Is there a bond in the 9lσ state of CH⁶⁺?

An electron in ℝ³ has H = −½Δ − 6/r_A − 1/r_B in atomic units, with A and B fixed R apart. In ξ = (r_A+r_B)/R and η = (r_B−r_A)/R, the level that becomes 9l in the united atom, 9lσ, has axial angular momentum m = 0, no node in ξ and 8 nodes in η. With its energy E(R), does W = E + 6/R have a well, or dip under its limit at infinite R?

Bounds are rounded outwards (lower ones down, upper ones up), with the well's depth rounded down and distances after "good to" up. The percentage comes from the printed numbers.

The levels 1sσ, 2pσ, … differ only in η nodes and never cross. At large R the first 8 go to A's n = 1 to 7 and B's n = 1, so 9lσ ends at −9/32 on A, with n = 8 and parabolic numbers n₁ = 0, n₂ = 7. There W ≈ −9/32 + 5/R − 14/R² − 616/(3R³) (uncertified), which repels at long range through the charges 1 and 5 of the fragments.

With E = −2p²/R², 2r_Ar_B(H−E) is the sum of X = −∂(ξ²−1)∂ + p²(ξ²−1) − 7Rξ on ξ > 1 and Y = −∂(1−η²)∂ + p²(1−η²) − 5Rη on |η| < 1. X's lowest eigenvalue α and Y's ninth β grow with p and cancel at the level, so 9lσ lies above a trial energy exactly when α + β > 0 there. On Laguerre and Legendre series, X and Y are diagonal plus a sum of squares. Dropping the squares beyond a cut gives exact floors under α and β, and zeroing the coefficients beyond it gives ceilings.
An uncertified scan of the curve suggests three distances, and their energies the trial value W = −0.159, where p² = 3R + 0.0795R²:
R = 20, p² ≈ 91.800: α ≥ −129 and β ≥ 134, so α + β ≥ 5.
R = 25, p² ≈ 124.69: α ≤ −160.94 and β ≤ 160.89, so α + β ≤ −0.05.
R = 30, p² ≈ 161.55: α ≥ −193.24 and β ≥ 193.49, so α + β ≥ 0.25.
So W is under −0.159 at 25 but above it at 20 and 30, and has a minimum between. Shorter cuts at N Laguerre and L Legendre terms show how many that takes:
N | L | W(20) ≥ | W(25) ≤ | W(30) ≥ | well? | time
2 | 14 | −0.2118 | −0.1324 | −0.5030 | undecided | 10 ms
2 | 16 | −0.1658 | −0.1515 | −0.3472 | undecided | 10 ms
3 | 18 | −0.1205 | −0.1580 | −0.1827 | undecided | 20 ms
3 | 20 | −0.1194 | −0.1592 | −0.1605 | undecided | 10 ms
3 | 23 | −0.1194 | −0.1592 | −0.1583 | yes | 20 ms
4 | 23 | −0.1188 | −0.1592 | −0.1582 | yes | 20 ms

Closer triples narrow it. W(27) is at least 0.00011 under W(26) and 0.00057 under W(28). W(26.6) is at least 1.9×10⁻⁵ under W(26.4) and 1.4×10⁻⁵ under W(26.8). W(26.62) is at least 4.7×10⁻⁸ under W(26.6) and 2.8×10⁻⁷ under W(26.64). So a minimum lies within 0.02 of 26.62, where W ≤ −0.16072.

Here are more enclosures along 9lσ. The kinetic energy T, and W's slope, which the virial theorem gives as −(W+T)/R from unrounded values, are uncertified.
R | E | W + 9/32 | T | slope
16 | [−0.394, −0.393] | [0.262, 0.264] | 0.589 | −0.036
21 | [−0.4185, −0.4184] | [0.1484, 0.1486] | 0.391 | −0.012
27 | [−0.3829, −0.3828] | [0.1205, 0.1207] | 0.153 | 0.00029
32.1 | [−0.3439, −0.3438] | [0.1242, 0.1244] | 0.157 | 4×10⁻⁶
43 | [−0.3164, −0.3163] | [0.1043, 0.1045] | 0.262 | −0.0020
67 | [−0.3002, −0.3001] | [0.0706, 0.0708] | 0.276 | −0.00098

To cover the gaps between these points, note that the product RE falls as R grows, with slope −T. So a floor under E at R keeps W ≥ −0.164 inwards as far as (RE + 6)/(−0.164):
E(32.1) ≥ −0.3439 gives RW ≥ −5.03919, good to 30.8.
E(30.8) ≥ −0.3523 gives RW ≥ −4.85084, good to 29.6.
E(29.6) ≥ −0.3613 gives RW ≥ −4.69448, good to 28.63.
E(28.63) ≥ −0.3692 gives RW ≥ −4.570196, good to 27.87.
E(27.87) ≥ −0.3755 gives RW ≥ −4.465185, good to 27.23.
E(27.23) ≥ −0.381 gives RW ≥ −4.37463, good to 26.68.
E(26.68) ≥ −0.3857 gives RW ≥ −4.290476, good to 26.17.
E(26.17) ≥ −0.39 gives RW ≥ −4.2063, good to 25.65.
E(25.65) ≥ −0.3942 gives RW ≥ −4.11123, good to 25.07.
E(25.07) ≥ −0.3988 gives RW ≥ −3.997916, good to 24.38.
E(24.38) ≥ −0.4039 gives RW ≥ −3.847082, good to 23.46.
E(23.46) ≥ −0.41 gives RW ≥ −3.6186, good to 22.1.
E(22.1) ≥ −0.416 gives RW ≥ −3.1936, good to 19.5.
E(19.5) ≥ −0.418 gives RW ≥ −2.151, good to 13.2.
E(13.2) ≥ −0.355 gives RW ≥ 1.314, good to 0.
That is 15 steps. W ≥ −0.1614 takes 36 steps (0.4 s). W ≥ −0.16082 takes 100 steps (1.2 s).

So the least W for R ≤ 32.1 is in [−0.16082, −0.16072], a gap of 2.6% of the depth 0.00382 that comes next. Leaving the well outwards costs at least 0.00382 hartree, as W(32.1) ≥ −0.1569. Its bottom is at least 0.12 above −9/32, so this well is only metastable.